Which operators carry a lower bound: 5 electrons in 4 orbitals of O=CHO···H···SiH₃ with H1 1.20 Å from O2 and 1.69 Å from Si

The reacting complex O=CHO···H···SiH₃, with H1 1.20 Å from O2 and 1.69 Å from Si, in a straight line. We keep 5 electrons in 4 localized ROHF/6-31G* orbitals of the doublet, and freeze the other 36. Filled in the mean field: 1 = sp(O2), 2 = σ(H1–O2). Half filled: 3 = sp(O2) − sp(Si). Empty: 4 = σ*(O2–H1–Si).

Let a_p and b_p remove an up and a down electron from orbital p, and E_pq = a_p†a_q + b_p†b_q. Then H = Σ h_pq E_pq + ½ Σ (pq|rs) (E_pq E_rs − δ_qr E_ps) is defined by these rounded integrals, with h_pq = h_qp and (pq|rs) = (qp|rs) = (rs|pq). Any others are set to zero. That can drop small repulsion integrals, apart from their mean field, which we add to h. With that and the rounding, this H is only a model of the active space. Energies are in millihartree.
h11 = −3111, h22 = −2820, h33 = −1826, h44 = −1582, h12 = −255, h13 = −5, h14 = −125, h23 = −394, h24 = −95, h34 = −493
(11|11) = 884, (11|22) = 539, (11|33) = 360, (11|44) = 400, (22|22) = 644, (22|33) = 428, (22|44) = 538, (33|33) = 410, (33|44) = 417, (44|44) = 540
(12|12) = 43, (13|13) = 30, (14|14) = 22, (23|23) = 116, (24|24) = 122, (34|34) = 89
(11|12) = 19, (11|13) = −42, (11|14) = 30, (11|23) = 170, (11|24) = 96, (11|34) = 153, (22|12) = 48, (22|13) = 23, (22|14) = 42, (22|23) = 93, (22|24) = −27, (22|34) = 141, (33|12) = 11, (33|13) = 19, (33|14) = 14, (33|23) = −9, (33|24) = −9, (33|34) = 27, (44|12) = 27, (44|13) = 27, (44|14) = 30, (44|23) = 2, (44|24) = −84, (44|34) = 82
(12|13) = 30, (12|14) = 28, (12|23) = 17, (12|24) = 5, (12|34) = 13, (13|14) = 20, (13|23) = −14, (13|24) = −12, (13|34) = −6, (14|23) = 12, (14|24) = 2, (14|34) = 16, (23|24) = 76, (23|34) = 67

E₀ is the lowest energy of this finite-basis H for 5 electrons with total spin 1/2. ⟨H⟩ is linear in the moments γ_pq = ⟨E_pq⟩ and Γ(pq|rs) = ⟨E_pq E_rs⟩ − δ_qr γ_ps, the spin-free one- and two-electron reduced density matrices (RDMs). As H is real, we can take the state to be real, with γ_pq = γ_qp and Γ(pq|rs) = Γ(rs|pq) = Γ(qp|sr). Minimizing ⟨H⟩ over all values of the moments that meet a chosen set of necessary conditions is a semidefinite program, and gives a lower bound (the variational 2-RDM method, or bootstrap).

Our operators are the excitations E_pq, the triplet excitations M_pq = √6 b_p†a_q, the singlet pairs S_pq = b_q a_p + b_p a_q, the triplet pairs T_pq = √6 a_q a_p, the hole pairs S† and T†, and c_p = √2 a_p and c†. The square roots only clear fractions. Averaging a state over all directions of its spin leaves γ and Γ unchanged, so we always do so, for trial states too. Then γ and Γ determine the averages of our operators' products, through ⟨a_p†a_q⟩ = γ_pq/2, ⟨a_p†b_r†b_s a_q⟩ = [2Γ(pq|rs) + Γ(ps|rq)]/6 and ⟨a_p†a_r†a_s a_q⟩ = [Γ(pq|rs) − Γ(ps|rq)]/6, and the same with a and b exchanged.

The N-representability conditions that we impose are:
- Sum rules, two for the number of electrons and one for the total spin: Σ γ_pp = 5, Σ_r Γ(pq|rr) = 4γ_pq and Σ Γ(pq|qp) = −4.
- The square O†O has ⟨O†O⟩ ≥ 0 for every real combination O of the operators in a chosen basis, so that their moment matrix ⟨A†B⟩ is positive semidefinite. It has a block for each type of operator, and the constant 1 counts as type E. Complete blocks give the P (S, T), Q (S†, T†) and G (E, M) conditions.

For a cubic operator O, the three-body terms cancel in the anticommutator {O†, O} = O†O + OO†, which we take as its square. So ⟨{O†, O}⟩ ≥ 0 is one more condition on the same moments (Erdahl). Cubic operators in the basis get blocks of their own, with entries ⟨{A†, B}⟩. The blocks Ec and Ma hold the products E_pq c_r (spin 1/2) and M_pq a_r (spin 3/2), and if complete they give the T2 condition. Sc and Ta hold S_pq c_r (spin 1/2) and T_pq a_r (spin 3/2), and give T1. Not all are independent, as S_pq c_r + S_qr c_p + S_rp c_q = 0.

This H is small enough to diagonalize, so we do that first. To make a trial state, we take the main kets of the exact lowest state, and optimize and round their amplitudes. This trial state, which we don't normalize, gives an upper bound. In its kets, pq creates the singlet pair a_p†b_q† + a_q†b_p†, pp creates a_p†b_p†, and a lone p creates a_p†.
ψ = 1000|11 22 3⟩ + 74|11 34 2⟩ − 73|11 44 3⟩ + 55|11 33 4⟩ + 37|11 33 2⟩ + 30|11 24 3⟩ − 18|22 33 1⟩ − 14|24 33 1⟩ − 13|11 22 4⟩ + 10|22 44 1⟩ + 9|22 33 4⟩ − 9|22 34 1⟩ − 9|22 44 3⟩ + 6|13 22 4⟩ − 5|11 44 2⟩ − 5|12 44 3⟩ + 4|23 44 1⟩
Its energy is U ≈ −8681.669, and its correlation energy, counted from its first ket, is 22. The orbitals hold 2.00, 1.97, 1.00 and 0.02 electrons, each rounded separately. By the gap we mean U minus the lower bound, and by a gain or loss a rise or fall of the lower bound. We also use E₀ to judge our progress and decide when to stop.

With every linear and quadratic operator in the basis the gap is 1.714, and we keep those throughout. We start with all 116 cubic operators as well. The bound is then −8681.692, and the gap is 0.023. The question is which of our operators the bound needs, if we let the gap grow to a limit of about 1.2. Choices are made before rounding, and ties or very near ties are broken arbitrarily. Gains, losses and computed bounds follow from the rounded gaps, so a very small gain or loss shows as zero. Moments, matrix entries, weights and other diagnostics are each rounded from unrounded values, so they can disagree in the last digits, or show as zero when small. Numbers are computed in floating point unless they are called proved. Proved bounds are rounded outwards, and the windows between them come from the printed numbers, as do percentages. By the minimizer we mean the optimal moments, taken near their analytic centre if they aren't unique.

block | operators | gap without it | gap with no other cubic block
Ec | 64 | 0.054 | 0.023
Ma | 24 | 0.023 | 0.480
Sc | 24 | 0.023 | 0.065
Ta | 4 | 0.023 | 1.714

To make the search smaller, we first try removing each whole block, largest first, and do so unless the total loss would be too great. That removes blocks Ec, Ma and Ta, which leaves a gap of 0.065. We then try removing each operator in turn, and drop S12c3, S14c3, S24c1 and S24c3, which add little. That leaves a gap of 0.065. From here we remove one operator at a time. Removing an operator is like adding an infinite ε to its diagonal entry in the moment matrix. As ε grows, the bound falls at the rate Z, the operator's diagonal entry in the certificate's Gram matrix. But Z shrinks as other operators take over, at first over the range r = −Z/(dZ/dε). So Zr is a rough guide to the loss. It is usually too low, and far too low if the others can't take over fully. One extra solve gives Z and r for every operator, from the interior-point solver's Hessian on the central path at a barrier weight of gap/200. The first time, we try every removal by solving again. After that we try the four with the least Zr, five at random, and those that lost least when last tried. We take the one that loses least, and the tables show it with a random sample of the others that we tried.

With 20 operators left, the gap is 0.065. We try 20 removals, and show 7.
operator | Z | r | Zr | loss
S11c2 | 0.0080 | 2.8 | 0.022 | 0.049
S23c4 | 47 | 0.00057 | 0.027 | 0.218
S33c1 | 0.68 | 0.0018 | 0.001 | 0.003
S33c2 | 7.6 | 0.0014 | 0.011 | 0.037
S44c1 | 24 | 0.00078 | 0.019 | 0.030
S44c2 | 71 | 0.0080 | 0.57 | 0.238
S44c3 | 0.70 | 0.41 | 0.29 | 0.389
We remove S33c1, which takes three electrons from sp(O2) and sp(O2) − sp(Si).

With 19 operators left, the gap is 0.068. We try 8 removals, and show 6.
operator | Z | r | Zr | loss
S11c3 | 0.0065 | 1.5 | 0.010 | 0.019
S12c4 | 5.3 | 0.00025 | 0.001 | 0.011
S14c2 | 5.6 | 0.00042 | 0.002 | 0.016
S22c1 | 0.15 | 0.11 | 0.017 | 0.041
S23c1 | 0.014 | 0.21 | 0.003 | 0.006
S34c1 | 1.0 | 0.0035 | 0.004 | 0.008
We remove S23c1, which takes three electrons from sp(O2), σ(H1–O2) and sp(O2) − sp(Si).

With 18 operators left, the gap is 0.074. We try 8 removals.
operator | Z | r | Zr | loss
S11c4 | 0.35 | 0.017 | 0.006 | 0.016
S12c4 | 6.4 | 0.00027 | 0.002 | 0.016
S13c4 | 2.6 | 0.0056 | 0.015 | 0.042
S14c2 | 5.8 | 0.00040 | 0.002 | 0.020
S22c1 | 0.13 | 0.15 | 0.020 | 0.038
S33c2 | 6.0 | 0.0020 | 0.012 | 0.071
S34c1 | 0.76 | 0.0052 | 0.004 | 0.009
S44c3 | 0.67 | 0.45 | 0.30 | 0.442
We remove S34c1, which takes three electrons from sp(O2), sp(O2) − sp(Si) and σ*(O2–H1–Si).

With 17 operators left, the gap is 0.083. We try 9 removals, and show 7.
operator | Z | r | Zr | loss
S11c2 | 0.011 | 3.7 | 0.041 | 0.081
S11c3 | 0.0067 | 1.4 | 0.009 | 0.019
S11c4 | 0.45 | 0.017 | 0.008 | 0.019
S12c4 | 12 | 0.00029 | 0.003 | 0.016
S34c2 | 94 | 0.0013 | 0.12 | 0.449
S44c1 | 23 | 0.00075 | 0.017 | 0.028
S44c2 | 77 | 0.011 | 0.85 | 0.418
We remove S12c4, which takes three electrons from sp(O2), σ(H1–O2) and σ*(O2–H1–Si).

With 16 operators left, the gap is 0.099. We try 8 removals, and show 6.
operator | Z | r | Zr | loss
S11c3 | 0.0060 | 1.3 | 0.008 | 0.016
S11c4 | 0.15 | 0.036 | 0.005 | 0.010
S13c2 | 0.14 | 1.1 | 0.15 | 0.326
S14c2 | 1.0 | 0.0019 | 0.002 | 0.007
S33c2 | 7.1 | 0.0015 | 0.011 | 0.071
S44c3 | 0.74 | 0.57 | 0.42 | 0.520
We remove S14c2, which takes three electrons from sp(O2), σ(H1–O2) and σ*(O2–H1–Si).

With 15 operators left, the gap is 0.106. We try 8 removals, and show 7.
operator | Z | r | Zr | loss
S11c2 | 0.012 | 3.9 | 0.047 | 0.086
S11c3 | 0.0051 | 1.2 | 0.006 | 0.014
S11c4 | 0.13 | 0.035 | 0.005 | 0.007
S13c4 | 1.1 | 0.013 | 0.014 | 0.031
S22c1 | 0.085 | 0.095 | 0.008 | 0.028
S22c4 | 10 | 0.0013 | 0.013 | 0.035
S44c1 | 12 | 0.00059 | 0.007 | 0.014
We remove S11c4, which takes three electrons from sp(O2) and σ*(O2–H1–Si).

With 14 operators left, the gap is 0.113. We try 6 removals.
operator | Z | r | Zr | loss
S11c3 | 0.0051 | 1.4 | 0.007 | 0.016
S13c4 | 1.1 | 0.012 | 0.013 | 0.032
S22c1 | 0.077 | 0.12 | 0.009 | 0.031
S22c3 | 0.62 | 0.27 | 0.17 | 0.700
S44c1 | 11 | 0.00070 | 0.008 | 0.016
S44c3 | 0.72 | 0.60 | 0.43 | 0.581
We remove S11c3, which takes three electrons from sp(O2) and sp(O2) − sp(Si).

With 13 operators left, the gap is 0.129. We try 7 removals, and show 6.
operator | Z | r | Zr | loss
S22c1 | 0.056 | 0.15 | 0.008 | 0.027
S22c3 | 0.60 | 0.50 | 0.30 | 0.720
S33c2 | 5.7 | 0.0022 | 0.013 | 0.072
S33c4 | 29 | 0.0015 | 0.044 | 0.225
S44c1 | 7.3 | 0.00075 | 0.005 | 0.011
S44c2 | 72 | 0.019 | 1.4 | 0.461
We remove S44c1, which takes three electrons from sp(O2) and σ*(O2–H1–Si).

With 12 operators left, the gap is 0.140. We try 7 removals.
operator | Z | r | Zr | loss
S11c2 | 0.012 | 4.6 | 0.055 | 0.104
S13c4 | 0.74 | 0.016 | 0.012 | 0.024
S22c1 | 0.0058 | 4.0 | 0.023 | 0.047
S22c3 | 0.59 | 0.84 | 0.50 | 0.721
S22c4 | 7.4 | 0.0028 | 0.021 | 0.035
S33c2 | 5.4 | 0.0041 | 0.022 | 0.077
S33c4 | 25 | 0.0046 | 0.12 | 0.251
We remove S13c4, which takes three electrons from sp(O2), sp(O2) − sp(Si) and σ*(O2–H1–Si).

With 11 operators left, the gap is 0.164. We try 7 removals, and show 5.
operator | Z | r | Zr | loss
S11c2 | 0.012 | 4.6 | 0.055 | 0.100
S22c1 | 0.0043 | 4.3 | 0.018 | 0.036
S22c4 | 6.7 | 0.0027 | 0.018 | 0.030
S33c2 | 5.4 | 0.0041 | 0.022 | 0.099
S44c3 | 0.70 | 0.72 | 0.50 | 0.659
We remove S22c4, which takes three electrons from σ(H1–O2) and σ*(O2–H1–Si). That makes S44c3 matter more: its loss rises from 0.659 to 0.952.
The new minimizer has γ44 = 0.02346 (0.02318 in ψ) and Γ(23|44) = −0.0033 (−0.0036 in ψ; coefficient 4 in ⟨H⟩, counting every term with this moment). For A = S34c2, B = S33c4, C = S22c4 and D = S44c3,
⟨{A†, A}⟩ = 4 − 2γ22 − 2γ33 − 2γ44 + Γ(22|33) + Γ(22|44) + 2Γ(33|44) + 2Γ(34|43) = 0.02917
⟨{A†, B}⟩ = 2γ23 − 2Γ(23|33) + 2Γ(24|43) = 0.01747, ⟨{B†, B}⟩ = 8 − 8γ33 − 4γ44 + 4Γ(33|33) + 4Γ(33|44) = 0.01474
⟨{A†, C}⟩ = 2γ23 − 2Γ(22|23) − 2Γ(23|44) − 2Γ(24|43) = −0.01725, ⟨{B†, C}⟩ = 4Γ(23|23) = −0.00560, ⟨{C†, C}⟩ = 8 − 8γ22 − 4γ44 + 4Γ(22|22) + 4Γ(22|44) = 0.01540
⟨{A†, D}⟩ = 2γ24 + 2Γ(23|34) − 2Γ(24|44) = −0.2501, ⟨{B†, D}⟩ = 4γ34 − 4Γ(33|34) − 4Γ(34|44) = −0.0691, ⟨{C†, D}⟩ = −4Γ(23|24) = 0.218, ⟨{D†, D}⟩ = 8 − 4γ33 − 8γ44 + 4Γ(33|44) + 4Γ(44|44) = 3.95
So O = A − 0.9B + 0.5C + 0.02D has ⟨{O†, O}⟩ = −0.00027, against 0.0010 in ψ.

With 10 operators left, the gap is 0.194. We try 7 removals.
operator | Z | r | Zr | loss
S11c2 | 0.011 | 4.8 | 0.053 | 0.100
S22c1 | 0.0040 | 4.3 | 0.017 | 0.034
S23c4 | 39 | 0.0084 | 0.33 | 0.333
S33c2 | 6.8 | 0.0069 | 0.047 | 0.143
S33c4 | 23 | 0.0049 | 0.11 | 0.265
S34c2 | 74 | 0.012 | 0.89 | 0.525
S44c2 | 67 | 0.037 | 2.5 | 0.467
We remove S22c1, which takes three electrons from sp(O2) and σ(H1–O2).

With 9 operators left, the gap is 0.228. We try 7 removals, and show 6.
operator | Z | r | Zr | loss
S11c2 | 0.011 | 4.6 | 0.051 | 0.091
S13c2 | 0.13 | 2.1 | 0.27 | 0.412
S22c3 | 0.55 | 1.0 | 0.55 | 0.882
S33c2 | 8.0 | 0.0061 | 0.049 | 0.141
S33c4 | 23 | 0.0042 | 0.10 | 0.257
S44c2 | 66 | 0.025 | 1.7 | 0.433
We remove S11c2, which takes three electrons from sp(O2) and σ(H1–O2).
The new minimizer has γ44 = 0.0236 (0.0232 in ψ) and Γ(14|14) = −0.030 (−0.018 in ψ; coefficient 22 in ⟨H⟩). For A = S44c2, B = S44c3, C = S11c2 and D = S13c2,
⟨{A†, A}⟩ = 8 − 4γ22 − 8γ44 + 4Γ(22|44) + 4Γ(44|44) = 0.00682
⟨{A†, B}⟩ = −4γ23 + 4Γ(23|44) = 0.147, ⟨{B†, B}⟩ = 8 − 4γ33 − 8γ44 + 4Γ(33|44) + 4Γ(44|44) = 3.95
⟨{A†, C}⟩ = 4Γ(14|14) = −0.120, ⟨{B†, C}⟩ = 0, ⟨{C†, C}⟩ = 8 − 8γ11 − 4γ22 + 4Γ(11|11) + 4Γ(11|22) = 7.89
⟨{A†, D}⟩ = 4Γ(14|34) = −0.045, ⟨{B†, D}⟩ = −2Γ(14|24) = −0.03, ⟨{C†, D}⟩ = −4γ13 + 4Γ(11|13) + 2Γ(13|22) = 0.07, ⟨{D†, D}⟩ = 4 − 2γ11 − 2γ22 − 2γ33 + Γ(11|22) + 2Γ(11|33) + 2Γ(13|31) + Γ(22|33) = 1.97
So O = A − 0.04B + 0.02C + 0.02D has ⟨{O†, O}⟩ = −0.0012, against 0.0015 in ψ.

With 8 operators left, the gap is 0.319. We try 7 removals, and show 5.
operator | Z | r | Zr | loss
S23c4 | 42 | 0.0054 | 0.23 | 0.308
S33c2 | 10 | 0.0041 | 0.041 | 0.197
S33c4 | 24 | 0.0026 | 0.062 | 0.227
S34c2 | 58 | 0.0039 | 0.23 | 0.473
S44c2 | 48 | 0.0063 | 0.30 | 0.384
We remove S33c2, which takes three electrons from σ(H1–O2) and sp(O2) − sp(Si).
The new minimizer has Γ(34|34) = −0.0026 (−0.0007 in ψ; coefficient 89 in ⟨H⟩) and γ44 = 0.0241 (0.0232 in ψ). For A = S44c2, B = S33c2 and C = S44c3,
⟨{A†, A}⟩ = 8 − 4γ22 − 8γ44 + 4Γ(22|44) + 4Γ(44|44) = 0.0069
⟨{A†, B}⟩ = 4Γ(34|34) = −0.0102, ⟨{B†, B}⟩ = 8 − 4γ22 − 8γ33 + 4Γ(22|33) + 4Γ(33|33) = 0.009
⟨{A†, C}⟩ = −4γ23 + 4Γ(23|44) = 0.15, ⟨{B†, C}⟩ = −4Γ(24|34) = −0.03, ⟨{C†, C}⟩ = 8 − 4γ33 − 8γ44 + 4Γ(33|44) + 4Γ(44|44) = 3.95
So O = A + 0.7B − 0.03C has ⟨{O†, O}⟩ = −0.0072, against 0.0044 in ψ.

With 7 operators left, the gap is 0.516. We try 6 removals.
operator | Z | r | Zr | loss
S13c2 | 0.16 | 1.4 | 0.22 | 0.391
S23c4 | 50 | 0.0060 | 0.30 | 0.362
S33c4 | 31 | 0.0035 | 0.11 | 0.224
S34c2 | 54 | 0.0053 | 0.29 | 0.474
S44c2 | 47 | 0.0080 | 0.38 | 0.346
S44c3 | 0.62 | 1.9 | 1.2 | 1.041
We remove S33c4, which takes three electrons from sp(O2) − sp(Si) and σ*(O2–H1–Si). That makes S23c4 matter more: its loss rises from 0.362 to 0.516.
The new minimizer has γ44 = 0.0247 (0.0232 in ψ). For A = S33c4, B = S44c2, C = S22c3 and D = S13c2,
⟨{A†, A}⟩ = 8 − 8γ33 − 4γ44 + 4Γ(33|33) + 4Γ(33|44) = 0.0134
⟨{A†, B}⟩ = −4Γ(23|43) = −0.0016, ⟨{B†, B}⟩ = 8 − 4γ22 − 8γ44 + 4Γ(22|44) + 4Γ(44|44) = 0.009
⟨{A†, C}⟩ = −4Γ(23|24) = 0.224, ⟨{B†, C}⟩ = −4Γ(24|34) = −0.067, ⟨{C†, C}⟩ = 8 − 8γ22 − 4γ33 + 4Γ(22|22) + 4Γ(22|33) = 3.96
⟨{A†, D}⟩ = 2Γ(13|24) = 0.065, ⟨{B†, D}⟩ = 4Γ(14|34) = −0.062, ⟨{C†, D}⟩ = 2γ12 − 2Γ(12|22) − 2Γ(12|33) − 2Γ(13|32) = 0.00, ⟨{D†, D}⟩ = 4 − 2γ11 − 2γ22 − 2γ33 + Γ(11|22) + 2Γ(11|33) + 2Γ(13|31) + Γ(22|33) = 1.97
So O = A − 0.5B − 0.06C − 0.05D has ⟨{O†, O}⟩ = −0.0041, against 0.0037 in ψ.

With 6 operators left, the gap is 0.740. We try 6 removals.
operator | Z | r | Zr | loss
S13c2 | 0.092 | 1.6 | 0.15 | 0.239
S22c3 | 0.56 | 1.8 | 1.0 | 0.964
S23c4 | 52 | 0.010 | 0.52 | 0.516
S34c2 | 49 | 0.0089 | 0.44 | 0.514
S44c2 | 35 | 0.0060 | 0.21 | 0.195
S44c3 | 0.61 | 2.0 | 1.2 | 0.969
We remove S44c2, which takes three electrons from σ(H1–O2) and σ*(O2–H1–Si).
The new minimizer has γ44 = 0.0251 (0.0232 in ψ). For A = S44c2 and B = S44c3,
⟨{A†, A}⟩ = 8 − 4γ22 − 8γ44 + 4Γ(22|44) + 4Γ(44|44) = 0.0005
⟨{A†, B}⟩ = −4γ23 + 4Γ(23|44) = 0.16, ⟨{B†, B}⟩ = 8 − 4γ33 − 8γ44 + 4Γ(33|44) + 4Γ(44|44) = 3.95
So O = A − 0.04B has ⟨{O†, O}⟩ = −0.0060, against 0.0019 in ψ.

With 5 operators left, the gap is 0.935. We try 5 removals.
operator | Z | r | Zr | loss
S13c2 | 0.045 | 1.5 | 0.068 | 0.116
S22c3 | 0.44 | 1.4 | 0.62 | 0.778
S23c4 | 32 | 0.0087 | 0.28 | 0.323
S34c2 | 47 | 0.016 | 0.75 | 0.493
S44c3 | 0.44 | 1.4 | 0.62 | 0.777
We remove S13c2, which takes three electrons from sp(O2), σ(H1–O2) and sp(O2) − sp(Si).
The new minimizer has γ44 = 0.0253 (0.0232 in ψ) and Γ(34|43) = −0.0045 (−0.0031 in ψ; coefficient 89 in ⟨H⟩). For A = S34c2, B = S22c3, C = S44c3 and D = S13c2,
⟨{A†, A}⟩ = 4 − 2γ22 − 2γ33 − 2γ44 + Γ(22|33) + Γ(22|44) + 2Γ(33|44) + 2Γ(34|43) = 0.03000
⟨{A†, B}⟩ = 2γ24 − 2Γ(22|24) − 2Γ(23|34) − 2Γ(24|33) = 0.2566, ⟨{B†, B}⟩ = 8 − 8γ22 − 4γ33 + 4Γ(22|22) + 4Γ(22|33) = 3.96
⟨{A†, C}⟩ = 2γ24 + 2Γ(23|34) − 2Γ(24|44) = −0.2595, ⟨{B†, C}⟩ = 4Γ(24|24) = −0.59, ⟨{C†, C}⟩ = 8 − 4γ33 − 8γ44 + 4Γ(33|44) + 4Γ(44|44) = 3.95
⟨{A†, D}⟩ = −2γ14 + 2Γ(13|34) + Γ(14|22) + 2Γ(14|33) = 0.065, ⟨{B†, D}⟩ = 2γ12 − 2Γ(12|22) − 2Γ(12|33) − 2Γ(13|32) = 0.00, ⟨{C†, D}⟩ = −2Γ(14|24) = −0.02, ⟨{D†, D}⟩ = 4 − 2γ11 − 2γ22 − 2γ33 + Γ(11|22) + 2Γ(11|33) + 2Γ(13|31) + Γ(22|33) = 1.97
So O = A − 0.06B + 0.06C − 0.03D has ⟨{O†, O}⟩ = −0.0013, against 0.0012 in ψ.

We stop at four operators, the fewest that we set out to keep. The cheapest further removal, of S23c4, would leave a gap of 1.356. We end with these 4 cubic operators, for which the bound is −8682.720 and the gap is 1.051:
Block Sc: S22c3, S23c4, S34c2, S44c3

Losses don't add. Two operators that can stand in for each other lose more together than the sum, and two that need each other lose less. We try all 6 pairs that share an orbital or a block. These are the three that lose most relative to the sum and the two that lose least:
A | B | without A | without B | without both
S22c3 | S23c4 | 0.662 | 0.305 | 0.663
S22c3 | S34c2 | 0.662 | 0.387 | 0.663
S22c3 | S44c3 | 0.662 | 0.661 | 0.663
S23c4 | S34c2 | 0.305 | 0.387 | 0.663
S23c4 | S44c3 | 0.305 | 0.661 | 0.663

For comparison, a greedy search upwards from no cubic operators picks these, with the gap after each: S22c3, S23c4, S34c2 and S44c3 → 1.051.

The dual solution is a certificate: it writes ⟨H⟩ as the bound plus nonnegative terms, such as weighted squares. A term's slack is its value in ψ, so the slacks add up to the gap and show where the bound, or ψ, falls short. In a tight certificate, an operator's square can therefore have a large weight only if the operator nearly annihilates ψ. A certificate's split into squares isn't unique, so squares that we quote in different places can come from different splits.

The sum-of-squares certificate for the conditions that we chose, rounded to rational numbers and verified in exact arithmetic, proves E₀ ≥ −8682.721. These are some of its main squares:
weight | operator | slack
281 | E24 + 0.33 E12 − 0.21 E13 + 0.34 + … | 0.08
135 | S24† + 0.75 S23† + 0.57 S22† + 0.1 S34† + … | 0.08
101 | M24 + 0.69 M12 + 0.46 M23 + 0.42 M22 + … | 0.40
56 | S14† + 0.64 S23† + 0.6 S22† + 0.16 S34† + … | 0.04
29 | S34 − 0.88 S44 − 0.77 S33 − 0.51 S24 + … | 0.06
38 | S34c2 − 0.88 S23c4 + 0.1 S44c3 − 0.1 S22c3 | 0.14
To see why S23† and S34† go together, note that S23†|11 34 2⟩ = −S34†|11 22 3⟩ and S23†|11 24 3⟩ = −S34†|11 22 3⟩. In ψ, |11 34 2⟩, |11 24 3⟩ and |11 22 3⟩ have amplitudes 74, 30 and 1000, so they cancel in S23† + 0.1 S34†. Its square averages to 0.0038 in ψ, against 0.016 for S23† alone.
Since S34 takes an electron from the nearly empty σ*(O2–H1–Si), it nearly annihilates ψ, and its square averages to only 0.023 there.
Note that S23c4|11 34 2⟩ = −0.5 S22c3|11 22 3⟩ and S23c4|11 24 3⟩ = −0.5 S22c3|11 22 3⟩. In ψ, |11 34 2⟩, |11 24 3⟩ and |11 22 3⟩ have amplitudes 74, 30 and 1000, so they cancel in S23c4 + 0.052 S22c3. Its square averages to 0.010 in ψ, against 0.023 for S23c4 alone.

With the trial state, we have proved −8682.721 ≤ E₀ ≤ −8681.669, a window of 1.052, or 4.8% of ψ's correlation energy. Our earlier diagonalization gave E₀ ≈ −8681.689, so the lower bound is off by 1.032 and the upper by 0.020.